Raising a lower bound a few operators at a time: 9 electrons in 6 orbitals of the radical [CH]1C=NO1

The radical C₂H₂NO (SMILES [CH]1C=NO1, with its heavy atoms numbered from the left). Bond lengths in Å: C1–C2 1.41; C2–N 1.32. We keep 9 electrons in 6 delocalized ROHF/6-31G orbitals of the doublet, named by their main parts, and freeze the other 20. Filled in the mean field: 1 = sp(O), 2 = sp(N), 3 = p(O) + π(C2–N), 4 = p(O) − π(C2–N). Half filled: 5 = p(C1) − p(N). Empty: 6 = π*(C1–C2–N).

Let a_p and b_p remove an up and a down electron from orbital p, and E_pq = a_p†a_q + b_p†b_q. Then H = Σ h_pq E_pq + ½ Σ (pq|rs) (E_pq E_rs − δ_qr E_ps) is defined by these rounded integrals, with h_pq = h_qp and (pq|rs) = (qp|rs) = (rs|pq). Any others are set to zero. That can drop small repulsion integrals. With that and the rounding, this H is only a model of the active space. Energies are in millihartree.
h11 = −4434, h22 = −3753, h33 = −3879, h44 = −3442, h55 = −2907, h66 = −2816, h12 = 84, h34 = −383, h35 = 339, h36 = 3, h45 = −97, h46 = 468, h56 = 204
(11|11) = 884, (11|22) = 293, (11|33) = 534, (11|44) = 424, (11|55) = 305, (11|66) = 292, (22|22) = 780, (22|33) = 351, (22|44) = 388, (22|55) = 329, (22|66) = 397, (33|33) = 491, (33|44) = 427, (33|55) = 360, (33|66) = 362, (44|44) = 430, (44|55) = 337, (44|66) = 405, (55|55) = 442, (55|66) = 380, (66|66) = 457
(12|12) = 15, (13|13) = 59, (14|14) = 41, (15|15) = 6, (16|16) = 8, (23|23) = 16, (24|24) = 26, (25|25) = 26, (26|26) = 34, (34|34) = 140, (35|35) = 63, (36|36) = 47, (45|45) = 38, (46|46) = 102, (56|56) = 97
(11|12) = −76, (11|34) = 212, (11|35) = −65, (11|36) = −63, (11|45) = −40, (11|46) = −99, (11|56) = 32, (22|12) = 50, (22|34) = −71, (22|35) = −99, (22|36) = 70, (22|45) = 95, (22|46) = −106, (22|56) = −127, (33|12) = −26, (33|34) = 105, (33|35) = −40, (33|36) = −24, (33|45) = −11, (33|46) = −63, (33|56) = 7, (44|12) = −8, (44|34) = 21, (44|35) = −42, (44|36) = −22, (44|45) = 5, (44|46) = −17, (44|56) = −42, (55|34) = −6, (55|35) = 40, (55|36) = 34, (55|46) = −18, (55|56) = 52, (66|12) = 10, (66|34) = −56, (66|35) = −2, (66|45) = 11, (66|46) = 30, (66|56) = −37
(12|34) = −35, (12|36) = 15, (12|45) = 15, (12|46) = 2, (12|56) = −17, (13|14) = 49, (13|15) = −17, (13|16) = −21, (13|23) = −5, (13|24) = −11, (13|25) = −2, (13|26) = 8, (14|15) = −14, (14|16) = −18, (14|23) = −7, (14|24) = −6, (14|26) = 3, (15|16) = 6, (15|24) = 5, (15|25) = 2, (15|26) = −5, (16|23) = 4, (16|25) = −2, (23|24) = −18, (23|25) = −19, (23|26) = 21, (24|25) = 25, (24|26) = −29, (25|26) = −29, (34|35) = −12, (34|36) = −37, (34|45) = −37, (34|46) = −47, (34|56) = 54, (35|36) = −2, (35|45) = −27, (35|46) = 47, (35|56) = 58, (36|45) = 32, (36|46) = −35, (36|56) = −6, (45|46) = −33, (45|56) = −38, (46|56) = 10

E₀ is the lowest energy of this finite-basis H for 9 electrons with total spin 1/2. ⟨H⟩ is linear in the moments γ_pq = ⟨E_pq⟩ and Γ(pq|rs) = ⟨E_pq E_rs⟩ − δ_qr γ_ps, the spin-free one- and two-electron reduced density matrices (RDMs). As H is real, we can take the state to be real, with γ_pq = γ_qp and Γ(pq|rs) = Γ(rs|pq) = Γ(qp|sr). Minimizing ⟨H⟩ over all values of the moments that meet a chosen set of necessary conditions is a semidefinite program, and gives a lower bound (the variational 2-RDM method, or bootstrap).

Our operators are the excitations E_pq, the triplet excitations M_pq = √6 b_p†a_q, the singlet pairs S_pq = b_q a_p + b_p a_q, the triplet pairs T_pq = √6 a_q a_p, the hole pairs S† and T†, and c_p = √2 a_p and c†. The square roots only clear fractions. Averaging a state over all directions of its spin leaves γ and Γ unchanged, so we always do so, for trial states too. Then γ and Γ determine the averages of our operators' products. Normal ordering gives
⟨S_pq†S_rs⟩ = Γ(pr|qs) + Γ(ps|qr)
For holes, add 2δ_pq w_rs + 2δ_rs w_pq − δ_ps w_rq − δ_rq w_ps to each Γ(pq|rs), where w = δ − γ.

The N-representability conditions that we impose are:
- Sum rules, two for the number of electrons and one for the total spin: Σ γ_pp = 9, Σ_r Γ(pq|rr) = 8γ_pq and Σ Γ(pq|qp) = −24.
- Box bounds: 0 ≤ γ_pp ≤ 2, 0 ≤ Γ(pp|qq) ≤ 4, and any other γ is within ±1 and Γ within ±2.
- ⟨A†A⟩ ≥ 0 for each single operator A above.
- The square O†O has ⟨O†O⟩ ≥ 0 for every real combination O of the operators in a chosen basis, so that their moment matrix ⟨A†B⟩ is positive semidefinite. It has a block for each type of operator, and the constant 1 counts as type E. Complete blocks give the P (S, T), Q (S†, T†) and G (E, M) conditions.

This H is small enough to diagonalize, so we do that first. To make a trial state, we take the main kets of the exact lowest state, and optimize and round their amplitudes. This trial state, which we don't normalize, gives an upper bound. In its kets, pq creates the singlet pair a_p†b_q† + a_q†b_p†, pp creates a_p†b_p†, and a lone p creates a_p†.
ψ = 100|11 22 33 44 5⟩ − 14|11 22 33 66 5⟩ − 13|11 22 33 56 4⟩ + 9|11 22 33 55 4⟩ − 7|11 22 33 55 6⟩ − 6|11 22 33 46 5⟩ − 6|11 22 34 66 5⟩ − 5|11 22 35 44 6⟩ + 5|11 22 44 56 3⟩ − 4|11 22 34 55 6⟩ − 4|11 22 44 55 3⟩ − 4|11 22 44 66 5⟩ − 2|11 33 44 55 6⟩ − 2|11 33 44 66 5⟩
Its energy is U ≈ −19778.140, and its correlation energy, counted from its first ket, is 43. The orbitals hold 2.00, 2.00, 1.97, 1.91, 1.02 and 0.10 electrons. By the gap we mean U minus the lower bound, and by a gain or loss a rise or fall of the lower bound. We also solve with complete blocks beforehand, and use that bound and E₀ to judge our progress and decide when to stop.

We start from 109 operators, and add 2 by a quick search that, after each solve, takes the candidate with the highest estimated gain per operator. That gives this basis:
Complete blocks: E, M, S, T†
Block S†: S34†, S44†
The bound is then −19800.35.

At each step we look for single operators or small groups that would rule out the current minimizer, and shortlist them, mainly by cheap estimates that use ψ. We try each candidate by solving again, and keep the one that raises the bound most per operator. Those that we show or work through are picked afterwards: the winner, and a sample that favours large gains and violations. Choices are made before rounding, and ties or very near ties are broken arbitrarily. Gains, losses and computed bounds follow from the rounded gaps, so a very small gain or loss shows as zero. Moments, matrix entries, weights and other diagnostics are each rounded from unrounded values, so they can disagree in the last digits, or show as zero when small. Numbers are computed in floating point unless they are called proved. Proved bounds are rounded outwards, and the windows between them come from the printed numbers, as do percentages. By the minimizer we mean the optimal moments, taken near their analytic centre if they aren't unique.

The dual solution is a certificate: it writes ⟨H⟩ as the bound plus nonnegative terms, such as weighted squares. A term's slack is its value in ψ, so the slacks add up to the gap and show where the bound, or ψ, falls short. In a tight certificate, an operator's square can therefore have a large weight only if the operator nearly annihilates ψ. A certificate's split into squares isn't unique, so squares that we quote in different places can come from different splits. If a square averages to −v at the minimizer, forcing it up to zero should raise the bound by about kv²/2, where k is its stiffness. A new operator often gains more than that, since it allows other squares too. One extra solve gives the stiffness of every square: 1/k = gᵀ(∇²Φ)⁻¹g, where g is the gradient of that average with respect to the independent moments, and Φ = −μ Σ log det is the interior-point solver's barrier, summed over the blocks and scalar inequalities, at the central path's point with μ = gap/200.

Step 1. The gap is 22.21. We try 16 candidates, and show 7.
Slack in each block or other part of the certificate, leaving out any that rounds to zero: single operators 0.5, E 13.0, M 7.1, S 1.0, T† 0.6.
add | lowest eigenvector of the enlarged matrix | eigenvalue −v | eigenvector's square in ψ | k | kv²/2 | gain
S11† | 0.7 S11† + 0.6 S34† + 0.4 S44† | −0.013 | 0.0009 | 950 | 0.08 | 0.18
S22†, S33†, S55† | 0.6 S55† + 0.5 S22† + 0.4 S33† + 0.4 S44† + … | −0.26 | 0.026 | 24 | 0.81 | 3.20
S22†, S55†, S66† | 0.6 S55† + 0.6 S22† + 0.6 S44† + 0.1 S66† + … | −0.26 | 0.016 | 23 | 0.78 | 1.66
S33† | 0.7 S33† + 0.5 S34† + 0.4 S44† | −0.064 | 0.013 | 360 | 0.74 | 2.02
S33†, S55† | 0.6 S55† + 0.6 S33† + 0.5 S44† + 0.2 S34† | −0.18 | 0.021 | 29 | 0.47 | 2.69
S45† | 0.7 S45† − 0.5 S34† − 0.4 S44† | −0.040 | 0.027 | 180 | 0.14 | 0.26
S55† | 0.8 S55† + 0.6 S44† + 0.3 S34† | −0.10 | 0.017 | 25 | 0.13 | 0.21
We keep S33†, which puts a singlet pair into p(O) + π(C2–N). Since S33† puts an electron into the nearly full p(O) + π(C2–N), it nearly annihilates ψ, and its square averages to only 0.0059 there. The new certificate has S33† in the square of S34† + 0.78 S33† + 0.39 S44†, with weight 60, and its cross terms with S33† supply 187 of the coefficient 210 of Γ(33|34) in ⟨H⟩.

Step 2. The gap is 20.19. We try 13 candidates, and show 8.
Terms with most slack, taking at most one from each block: the square of E26 − 0.82 E25 − 0.52 E24 + 0.32 E23 + … with weight 97 has 3.9; the square of M66 − 0.38 M36 + 0.32 M34 − 0.28 M11 + … with weight 20 has 3.0; the square of S66 + 0.59 S55 + 0.55 S46 − 0.36 S36 + … with weight 20 has 1.0.
(a) The minimizer has Γ(44|44) = 1.775 (1.87 in ψ), Γ(33|33) = 1.910 (1.95 in ψ), Γ(36|36) = −0.162 (−0.07 in ψ; coefficient 47 in ⟨H⟩, counting every term with this moment), γ33 = 1.954, γ44 = 1.860, γ66 = 0.14, Γ(34|34) = 0.012, Γ(46|46) = −0.322 and Γ(66|66) = 0.12. For O = S33† + 0.7 S44† + 0.2 S66†,
⟨O†O⟩ = [4 − 4γ33 + 2Γ(33|33)] + 0.49[4 − 4γ44 + 2Γ(44|44)] + 0.04[4 − 4γ66 + 2Γ(66|66)] + 2.8Γ(34|34) + 0.8Γ(36|36) + 0.56Γ(46|46) = 0.004 + 0.054 + 0.147 + 0.034 − 0.130 − 0.180 = −0.071, against 0.024 in ψ.
Adding S66† would give the enlarged matrix the lowest eigenvalue −0.051, whose eigenvector's square has stiffness 400, which suggests a gain of 0.52. It gains 1.11.
(b) The minimizer has Γ(35|35) = −0.06 (0.00 in ψ; coefficient 63 in ⟨H⟩) and γ55 = 1.07 (1.02 in ψ). For A = S33† and B = S55†,
⟨A†A⟩ = 4 − 4γ33 + 2Γ(33|33) = 0.00
⟨A†B⟩ = 2Γ(35|35) = −0.12, ⟨B†B⟩ = 4 − 4γ55 + 2Γ(55|55) = 0
So O = A + B has ⟨O†O⟩ = −0.24, against 0.006 in ψ.
Adding S55† would give eigenvalue −0.15 and stiffness 40, so we expect 0.45. It gains 0.67.
(c) The minimizer has Γ(44|44) = 1.78 (1.87 in ψ) and Γ(24|24) = −0.04 (0.01 in ψ; coefficient 26 in ⟨H⟩). For A = S22†, B = S44† and C = S66†,
⟨A†A⟩ = 4 − 4γ22 + 2Γ(22|22) = 0
⟨A†B⟩ = 2Γ(24|24) = −0.08, ⟨B†B⟩ = 4 − 4γ44 + 2Γ(44|44) = 0.11
⟨A†C⟩ = 2Γ(26|26) = −0.18, ⟨B†C⟩ = 2Γ(46|46) = −0.64, ⟨C†C⟩ = 4 − 4γ66 + 2Γ(66|66) = 3.69
So O = A + B + 0.2C has ⟨O†O⟩ = −0.23, against 0.037 in ψ.
Adding S22† and S66† would give eigenvalue −0.15 and stiffness 58, so we expect 0.65. They gain 2.07, and separately they gain 0.35 and 1.11.
Gains from other candidates: S11† → 0.27; S22† and S55† → 1.18; S22†, S55† and S66† → 3.09; S36† → 0.05; S56† → 0.21.
We keep S66†, which puts a singlet pair into π*(C1–C2–N). The new certificate has S66† in the square of S34† + 0.65 S33† + 0.46 S44† + 0.05 S66†, with weight 74, and its cross terms with S66† supply 8.9 of the coefficient 47 of Γ(36|36) in ⟨H⟩.

Step 3. The gap is 19.08. We try 10 candidates, and show 7.
(a) The minimizer has γ55 = 1.07 (1.02 in ψ) and Γ(25|25) = −0.06 (0.00 in ψ; coefficient 26 in ⟨H⟩). For A = S55†, B = S22† and C = S44†,
⟨A†A⟩ = 4 − 4γ55 + 2Γ(55|55) = 0
⟨A†B⟩ = 2Γ(25|25) = −0.13, ⟨B†B⟩ = 4 − 4γ22 + 2Γ(22|22) = 0
⟨A†C⟩ = 2Γ(45|45) = −0.15, ⟨B†C⟩ = 2Γ(24|24) = −0.08, ⟨C†C⟩ = 4 − 4γ44 + 2Γ(44|44) = 0.11
So O = A + 0.9B + 0.7C has ⟨O†O⟩ = −0.49, against 0.066 in ψ.
Adding S22† and S55† would give eigenvalue −0.29 and stiffness 28, so we expect 1.2. They gain 1.98, and separately they gain 0.96 and 0.89.
(b) The minimizer has Γ(44|44) = 1.78 (1.87 in ψ). For A = S11†, B = S44† and C = S66†,
⟨A†A⟩ = 4 − 4γ11 + 2Γ(11|11) = 0
⟨A†B⟩ = 2Γ(14|14) = −0.010, ⟨B†B⟩ = 4 − 4γ44 + 2Γ(44|44) = 0.113
⟨A†C⟩ = 2Γ(16|16) = −0.07, ⟨B†C⟩ = 2Γ(46|46) = −0.58, ⟨C†C⟩ = 4 − 4γ66 + 2Γ(66|66) = 3.69
So O = A + 0.6B + 0.1C has ⟨O†O⟩ = −0.018, against 0.0078 in ψ.
Adding S11† would give eigenvalue −0.018 and stiffness 500, so we expect 0.08. It gains 0.34.
Gains from other candidates: S22† → 0.96; S35† → 0.15; S45† → 0.66; S46† → 0.27; S55† → 0.89.
We keep S22† and S55†. To see why S22† and S66† go together, note that S22†|11 33 44 66 5⟩ = S66†|11 22 33 44 5⟩. These kets have amplitudes −2 and 100 in ψ, so they cancel in S22† + 0.02 S66†. Its square averages to 0.0015 in ψ, against 0.0029 for S22† alone. The new certificate has S22† in the square of S22† − 0.06 S34† + 0.04 S44† + 0.04 S66† + 0.03 S55† + …, with weight 73, and its cross terms with S22† supply 10 of the coefficient 26 of Γ(25|25) in ⟨H⟩.

Step 4. The gap is 17.10. We try 8 candidates.
(a) The minimizer has Γ(24|25) = −0.028 (0.003 in ψ; coefficient 50 in ⟨H⟩) and Γ(25|26) = 0.10 (0.02 in ψ; coefficient −58 in ⟨H⟩). For A = S22†, B = S45† and C = S56†,
⟨A†A⟩ = 4 − 4γ22 + 2Γ(22|22) = 0.00
⟨A†B⟩ = 2Γ(24|25) = −0.06, ⟨B†B⟩ = 2 − γ44 − γ55 + Γ(44|55) + Γ(45|54) = 0
⟨A†C⟩ = 2Γ(25|26) = 0.20, ⟨B†C⟩ = −γ46 + Γ(45|56) + Γ(46|55) = 0.18, ⟨C†C⟩ = 2 − γ55 − γ66 + Γ(55|66) + Γ(56|65) = 0.96
So O = A + B − 0.3C has ⟨O†O⟩ = −0.26, against 0.012 in ψ.
Adding S45† and S56† would give eigenvalue −0.17 and stiffness 280, so we expect 4.0. They gain 7.41, and separately they gain 1.66 and 3.98.
(b) The minimizer has Γ(22|22) = 1.964 (1.999 in ψ) and Γ(24|26) = 0.015 (0.002 in ψ; coefficient −58 in ⟨H⟩). For A = S22† and B = S46†,
⟨A†A⟩ = 4 − 4γ22 + 2Γ(22|22) = 0.002
⟨A†B⟩ = 2Γ(24|26) = 0.030, ⟨B†B⟩ = 2 − γ44 − γ66 + Γ(44|66) + Γ(46|64) = 0.050
So O = A − 0.5B has ⟨O†O⟩ = −0.016, against 0.0026 in ψ.
Adding S46† would give eigenvalue −0.021 and stiffness 750, so we expect 0.17. It gains 0.47.
(c) The minimizer has Γ(25|26) = 0.10 (0.02 in ψ; coefficient −58 in ⟨H⟩) and Γ(22|22) = 1.964 (1.999 in ψ). For A = S22†, B = S34† and C = S56†,
⟨A†A⟩ = 4 − 4γ22 + 2Γ(22|22) = 0.00
⟨A†B⟩ = 2Γ(23|24) = −0.005, ⟨B†B⟩ = 2 − γ33 − γ44 + Γ(33|44) + Γ(34|43) = 0.03
⟨A†C⟩ = 2Γ(25|26) = 0.20, ⟨B†C⟩ = Γ(35|46) + Γ(36|45) = −0.18, ⟨C†C⟩ = 2 − γ55 − γ66 + Γ(55|66) + Γ(56|65) = 0.96
So O = A − 0.6B − 0.3C has ⟨O†O⟩ = −0.082, against 0.058 in ψ.
Adding S56† would give eigenvalue −0.10 and stiffness 580, so we expect 2.9. It gains 3.98.
Gains from other candidates: S11† → 0.33; S12† → 0.17; S35† → 0.40; S36† → 0.91; S45† → 1.66.
We keep S56†, which puts a singlet pair into p(C1) − p(N) and π*(C1–C2–N). The new certificate has S56† in the square of S22† − 0.67 S34† − 0.23 S33† − 0.19 S56† + …, with weight 64, and its cross terms with S56† supply −50 of the coefficient −58 of Γ(25|26) in ⟨H⟩.

Step 5. The gap is 13.12. We try 6 candidates.
Terms with most slack: the square of E22 + 0.67 E66 − 0.63 E56 − 4.13 + … with weight 231 has 2.8; the square of M66 − 0.54 M36 + 0.49 M46 + 0.32 M34 + … with weight 15 has 2.4.
(a) The minimizer has γ55 = 1.07 (1.02 in ψ) and Γ(23|25) = 0.011 (−0.003 in ψ; coefficient −38 in ⟨H⟩). For A = S35†, B = S22† and C = S56†,
⟨A†A⟩ = 2 − γ33 − γ55 + Γ(33|55) + Γ(35|53) = 0.027
⟨A†B⟩ = 2Γ(23|25) = 0.023, ⟨B†B⟩ = 4 − 4γ22 + 2Γ(22|22) = 0.01
⟨A†C⟩ = −γ36 + Γ(35|56) + Γ(36|55) = −0.18, ⟨B†C⟩ = 2Γ(25|26) = 0.08, ⟨C†C⟩ = 2 − γ55 − γ66 + Γ(55|66) + Γ(56|65) = 0.95
So O = A − 0.9B + 0.3C has ⟨O†O⟩ = −0.072, against 0.013 in ψ.
Adding S35† would give eigenvalue −0.055 and stiffness 480, so we expect 0.73. It gains 1.42.
(b) The minimizer has Γ(24|25) = −0.022 (0.003 in ψ; coefficient 50 in ⟨H⟩) and γ55 = 1.07 (1.02 in ψ). For A = S45†, B = S22† and C = S56†,
⟨A†A⟩ = 2 − γ44 − γ55 + Γ(44|55) + Γ(45|54) = 0
⟨A†B⟩ = 2Γ(24|25) = −0.04, ⟨B†B⟩ = 4 − 4γ22 + 2Γ(22|22) = 0.01
⟨A†C⟩ = −γ46 + Γ(45|56) + Γ(46|55) = 0.19, ⟨B†C⟩ = 2Γ(25|26) = 0.08, ⟨C†C⟩ = 2 − γ55 − γ66 + Γ(55|66) + Γ(56|65) = 0.95
So O = A + 0.7B − 0.2C has ⟨O†O⟩ = −0.11, against 0.011 in ψ.
Adding S45† would give eigenvalue −0.13 and stiffness 210, so we expect 1.8. It gains 3.43.
(c) The minimizer has Γ(24|26) = 0.019 (0.002 in ψ; coefficient −58 in ⟨H⟩) and Γ(22|22) = 1.982 (1.999 in ψ). For A = S22† and B = S46†,
⟨A†A⟩ = 4 − 4γ22 + 2Γ(22|22) = 0.008
⟨A†B⟩ = 2Γ(24|26) = 0.039, ⟨B†B⟩ = 2 − γ44 − γ66 + Γ(44|66) + Γ(46|64) = 0.054
So O = A − 0.6B has ⟨O†O⟩ = −0.019, against 0.0034 in ψ.
Adding S46† would give eigenvalue −0.046 and stiffness 620, so we expect 0.66. It gains 1.17.
Gains from other candidates: S11† → 0.38; S12† → 0.19; S36† → 0.21.
We keep S45†, which puts a singlet pair into p(O) − π(C2–N) and p(C1) − p(N). Note that S45†|11 22 33 56 4⟩ = −S56†|11 22 33 44 5⟩ and S45†|11 22 33 46 5⟩ = −S56†|11 22 33 44 5⟩. In ψ, |11 22 33 56 4⟩, |11 22 33 46 5⟩ and |11 22 33 44 5⟩ have amplitudes −13, −6 and 100, so they cancel in S45† − 0.19 S56†. Its square averages to 0.010 in ψ, against 0.055 for S45† alone. The new certificate has S45† in the square of S45† − 0.6 S34† + 0.29 S55† − 0.25 S56† + …, with weight 38, and its cross terms with S45† supply −46 of the coefficient −84 of Γ(35|44) in ⟨H⟩.

Step 6. The gap is 9.69. We try 5 candidates.
Terms with most slack: the square of E22 − 0.63 E56 + 0.59 E66 − 3.89 + … with weight 267 has 2.3; the square of M66 − 0.83 M36 − 0.44 M44 + 0.34 M34 + … with weight 10 has 1.3; the square of S44† + 0.75 S22† + 0.68 S33† − 0.63 S45† + … with weight 25 has 0.7.
(a) The minimizer has Γ(15|16) = −0.023 (0.000 in ψ; coefficient 12 in ⟨H⟩). For A = S11† and B = S56†,
⟨A†A⟩ = 4 − 4γ11 + 2Γ(11|11) = 0
⟨A†B⟩ = 2Γ(15|16) = −0.046, ⟨B†B⟩ = 2 − γ55 − γ66 + Γ(55|66) + Γ(56|65) = 0.95
So O = A + 0.05B has ⟨O†O⟩ = −0.0022, against 0.0024 in ψ.
Adding S11† would give eigenvalue −0.021 and stiffness 350, so we expect 0.08. It gains 0.44.
(b) The minimizer has Γ(34|54) = 0.011 (−0.010 in ψ; coefficient −74 in ⟨H⟩) and Γ(44|44) = 1.843 (1.874 in ψ). For A = S35†, B = S44†, C = S56† and D = S66†,
⟨A†A⟩ = 2 − γ33 − γ55 + Γ(33|55) + Γ(35|53) = 0.025
⟨A†B⟩ = 2Γ(34|54) = 0.023, ⟨B†B⟩ = 4 − 4γ44 + 2Γ(44|44) = 0.142
⟨A†C⟩ = −γ36 + Γ(35|56) + Γ(36|55) = −0.19, ⟨B†C⟩ = 2Γ(45|46) = 0.14, ⟨C†C⟩ = 2 − γ55 − γ66 + Γ(55|66) + Γ(56|65) = 0.95
⟨A†D⟩ = 2Γ(36|56) = −0.03, ⟨B†D⟩ = 2Γ(46|46) = −0.65, ⟨C†D⟩ = −2γ56 + 2Γ(56|66) = 0.13, ⟨D†D⟩ = 4 − 4γ66 + 2Γ(66|66) = 3.72
So O = A − 0.9B + 0.3C − 0.2D has ⟨O†O⟩ = −0.094, against 0.022 in ψ.
Adding S35† would give eigenvalue −0.067 and stiffness 590, so we expect 1.3. It gains 2.01.
(c) The minimizer has Γ(24|26) = 0.021 (0.002 in ψ; coefficient −58 in ⟨H⟩), Γ(22|22) = 1.983 (1.999 in ψ), γ22 = 1.990, γ44 = 1.886, γ66 = 0.126, Γ(44|66) = 0.076 and Γ(46|64) = −0.040. For O = S22† − 0.8 S46†,
⟨O†O⟩ = [4 − 4γ22 + 2Γ(22|22)] + 0.64[2 − γ44 − γ66 + Γ(44|66) + Γ(46|64)] − 3.2Γ(24|26) = 0.006 + 0.015 − 0.067 = −0.046, against 0.0057 in ψ.
Adding S46† would give eigenvalue −0.053 and stiffness 820, so we expect 1.2. It gains 2.07.
Gains from other candidates: S12† → 0.18; S36† → 0.50.
We keep S46†, which puts a singlet pair into p(O) − π(C2–N) and π*(C1–C2–N). Since S46† puts an electron into the nearly full p(O) − π(C2–N), it nearly annihilates ψ, and its square averages to only 0.014 there. The new certificate has S46† in the square of S46† − 0.82 S45† − 0.67 S34† − 0.58 S22† + …, with weight 37, and its cross terms with S46† supply −60 of the coefficient −66 of Γ(45|64) in ⟨H⟩.

Step 7. The gap is 7.62. We try 4 candidates, and show 3.
add | eigenvector | −v | in ψ | k | kv²/2 | gain
S12† | 0.7 S12† + 0.6 S55† + 0.2 S45† + 0.2 S22† + … | −0.027 | 0.0035 | 74 | 0.03 | 0.32
S35† | 0.7 S35† − 0.4 S44† − 0.4 S22† − 0.2 S33† + … | −0.035 | 0.0014 | 680 | 0.42 | 1.07
S36† | 0.7 S36† − 0.4 S46† − 0.3 S33† − 0.3 S44† + … | −0.016 | 0.0036 | 3300 | 0.42 | 0.95
We keep S35†, which puts a singlet pair into p(O) + π(C2–N) and p(C1) − p(N). Note that S35†|11 22 35 44 6⟩ = 2 S56†|11 22 33 44 5⟩ and S35†|11 22 44 56 3⟩ = −S56†|11 22 33 44 5⟩. In ψ, |11 22 35 44 6⟩, |11 22 44 56 3⟩ and |11 22 33 44 5⟩ have amplitudes −5, 5 and 100, so they cancel in S35† + 0.15 S56†. Its square averages to 0.0011 in ψ, against 0.025 for S35† alone. The new certificate has S35† in the square of S35† − 0.41 S33† + 0.37 S46† + 0.16 S56† + …, with weight 60, and its cross terms with S35† supply 19 of the coefficient 116 of Γ(35|56) in ⟨H⟩.

Step 8. The gap is 6.55. We try 3 candidates.
Slack by part: single operators 0.3, E 2.9, M 2.0, S 0.4, S† 1.0.
add | eigenvector | −v | in ψ | k | kv²/2 | gain
S11† | 0.8 S11† − 0.4 S45† + 0.3 S35† + 0.3 S44† + … | −0.023 | 0.0083 | 340 | 0.09 | 0.44
S12† | 0.7 S12† + 0.6 S55† + 0.2 S45† − 0.1 S35† + … | −0.029 | 0.0026 | 78 | 0.03 | 0.22
S36† | 0.8 S36† + 0.4 S22† − 0.4 S46† − 0.3 S44† + … | −0.014 | 0.0018 | 3700 | 0.36 | 1.09
We keep S36†, which puts a singlet pair into p(O) + π(C2–N) and π*(C1–C2–N). Note that S36†|11 22 44 55 3⟩ = S56†|11 22 33 44 5⟩. These kets have amplitudes −4 and 100 in ψ, so they cancel in S36† + 0.04 S56†. Its square averages to 0.0010 in ψ, against 0.0029 for S36† alone. The new certificate has S36† in the square of S36† − 0.41 S46† + 0.26 S45† + 0.1 S56† + …, with weight 106, and its cross terms with S36† supply −88 of the coefficient −112 of Γ(34|66) in ⟨H⟩.

Step 9. The gap is 5.46. We try 2 candidates.
Terms with most slack: the square of E22 − 0.69 E56 + 0.49 E66 − 3.29 + … with weight 190 has 1.3; the square of M46 − 0.83 M36 − 0.35 M34 − 0.21 M66 + … with weight 26 has 1.1; the square of S44† + 0.86 S33† − 0.82 S45† + 0.61 S22† + … with weight 24 has 0.6.
(a) The minimizer has γ55 = 1.027 (1.017 in ψ) and Γ(15|25) = −0.009 (0.000 in ψ; coefficient 4 in ⟨H⟩). For A = S12† and B = S55†,
⟨A†A⟩ = 2 − γ11 − γ22 + Γ(11|22) + Γ(12|21) = 0
⟨A†B⟩ = 2Γ(15|25) = −0.018, ⟨B†B⟩ = 4 − 4γ55 + 2Γ(55|55) = 0.002
So O = A + 0.9B has ⟨O†O⟩ = −0.031, against 0 in ψ.
Adding S12† would give eigenvalue −0.024 and stiffness 88, so we expect 0.03. It gains 0.22.
(b) The minimizer has Γ(45|54) = −0.976 (−0.943 in ψ; coefficient 38 in ⟨H⟩) and Γ(15|16) = −0.024 (0.000 in ψ; coefficient 12 in ⟨H⟩). For A = S11†, B = S45† and C = S56†,
⟨A†A⟩ = 4 − 4γ11 + 2Γ(11|11) = 0
⟨A†B⟩ = 2Γ(14|15) = 0.005, ⟨B†B⟩ = 2 − γ44 − γ55 + Γ(44|55) + Γ(45|54) = 0.029
⟨A†C⟩ = 2Γ(15|16) = −0.048, ⟨B†C⟩ = −γ46 + Γ(45|56) + Γ(46|55) = 0.162, ⟨C†C⟩ = 2 − γ55 − γ66 + Γ(55|66) + Γ(56|65) = 0.95
So O = A − 0.8B + 0.2C has ⟨O†O⟩ = −0.022, against 0.0072 in ψ.
Adding S11† would give eigenvalue −0.024 and stiffness 460, so we expect 0.13. It gains 0.49.
We keep S11†, which puts a singlet pair into sp(O).

Step 10. The gap is 4.97. We try 1 candidate.
The minimizer has γ55 = 1.026 (1.017 in ψ) and Γ(11|22) = 3.979 (3.997 in ψ). For A = S12† and B = S55†,
⟨A†A⟩ = 2 − γ11 − γ22 + Γ(11|22) + Γ(12|21) = 0
⟨A†B⟩ = 2Γ(15|25) = −0.010, ⟨B†B⟩ = 4 − 4γ55 + 2Γ(55|55) = 0.002
So O = A + 0.9B has ⟨O†O⟩ = −0.016, against 0 in ψ.
Adding S12† would give eigenvalue −0.019 and stiffness 140, so we expect 0.03. It gains 0.34.
We keep S12†, which puts a singlet pair into sp(O) and sp(N). The new certificate has S12† in the square of S12† − 0.57 S11† + 0.35 S22† − 0.25 S34† + …, with weight 64, and its cross terms with S12† supply 90 of the coefficient 100 of Γ(12|22) in ⟨H⟩.

With 11 operators added, the bound is −19782.77 and the gap is 4.63. We stop here, because little is left to gain in this way.

To judge what completing one block would gain, we can add up kv²/2 over the negative eigenvectors that it would have at the last minimizer:
block | lowest eigenvalue | Σ kv²/2 | gain
S† | −0.010 | 0.22 | 0.70
T | 0.040 | 0 | 0.00
Completing every block, which gives all of P, Q and G, would leave a gap of 3.93. Adding the T1 and T2 conditions as well, ⟨O†O + OO†⟩ ≥ 0 for every cubic O, would leave 0.554.

To see which of the first 9 choices still matter, we take each out of the final basis in turn:
operators | gain when added | loss if removed now
S33† | 2.02 | 6.35
S66† | 1.11 | 5.09
S22†, S55† | 1.98 | 8.44
S56† | 3.98 | 5.21
S45† | 3.43 | 3.08
S46† | 2.07 | 1.50
S35† | 1.07 | 1.18
S36† | 1.09 | 1.19
S11† | 0.49 | 0.61

A cheaper search takes the candidate with the highest score per operator at each step, without trying the others. Let −v be the lowest eigenvalue that the candidate's block would have at the minimizer, and s the average in ψ of that eigenvector's square. To offset the factors √6, we divide the violations in blocks M, T and T† by 3 before comparing them. From the same start, each score picks up to 11 operators, and stops sooner if it finds no candidate that fits. These are its picks, and the gap after each:
By the violation v: S22† and S55† → 21.65; S33† → 19.01; S45† → 17.77; S56† → 14.17; S66† → 9.69; S35† → 7.68; S46† → 6.55; S12† → 6.33; S11† → 5.82; S36† → 4.63.
By the relative violation v/(v + s): S11† → 22.03; S12† → 21.92; S55† → 21.71; S22† → 21.26; S36† → 21.06; S33† → 18.26; S35† → 17.34; S46† → 16.40; S45† → 13.14; S66† → 9.84; S56† → 4.63.
By their product v²/(v + s): S22† and S55† → 21.65; S33† → 19.01; S45† and S56† → 14.17; S66† → 9.69; S35† → 7.68; S46† → 6.55; S12† → 6.33; S11† → 5.82; S36† → 4.63.
By the estimate kv²/2, capped at gap × v/(v + s): S33† → 20.19; S66† → 19.08; S55† → 18.19; S56† → 16.92; S45† → 14.34; S22† → 9.69; S35† → 7.68; S46† → 6.55; S36† → 5.46; S11† → 4.97; S12† → 4.63.
The search above left 4.63 after 11 operators.

The sum-of-squares certificate for the conditions that we chose, rounded to rational numbers and verified in exact arithmetic, proves E₀ ≥ −19782.78. These are some of its main squares:
weight | operator | slack
167 | S34† + 0.39 S33† + 0.2 S44† − 0.16 S46† + … | 0.13
150 | E22 − 0.71 E56 + 0.62 E66 − 3.83 + … | 0.97
68 | E46 + 0.6 E55 + 0.39 E66 − 2.04 + … | 0.29
57 | M36 − 0.35 M46 + 0.29 M34 + 0.19 M35 + … | 0.56
52 | S46 − 0.53 S36 − 0.48 S56 + 0.44 S66 + … | 0.48
22 | M46 + 0.4 M11 − 0.3 M66 − 0.3 M34 + … | 0.72
The operator S34† + 1.8 S33† puts an electron into the combination of orbitals φ4 + 1.8φ3 (where φ_p is orbital p), which already holds 2.00 electrons. So its square averages to only 0.0064 in ψ, against 0.019 for S34† alone.

With the trial state, we have proved −19782.78 ≤ E₀ ≤ −19778.13, a window of 4.65, or 11% of ψ's correlation energy. Our earlier diagonalization gave E₀ ≈ −19778.59, so the lower bound is off by 4.19 and the upper by 0.46.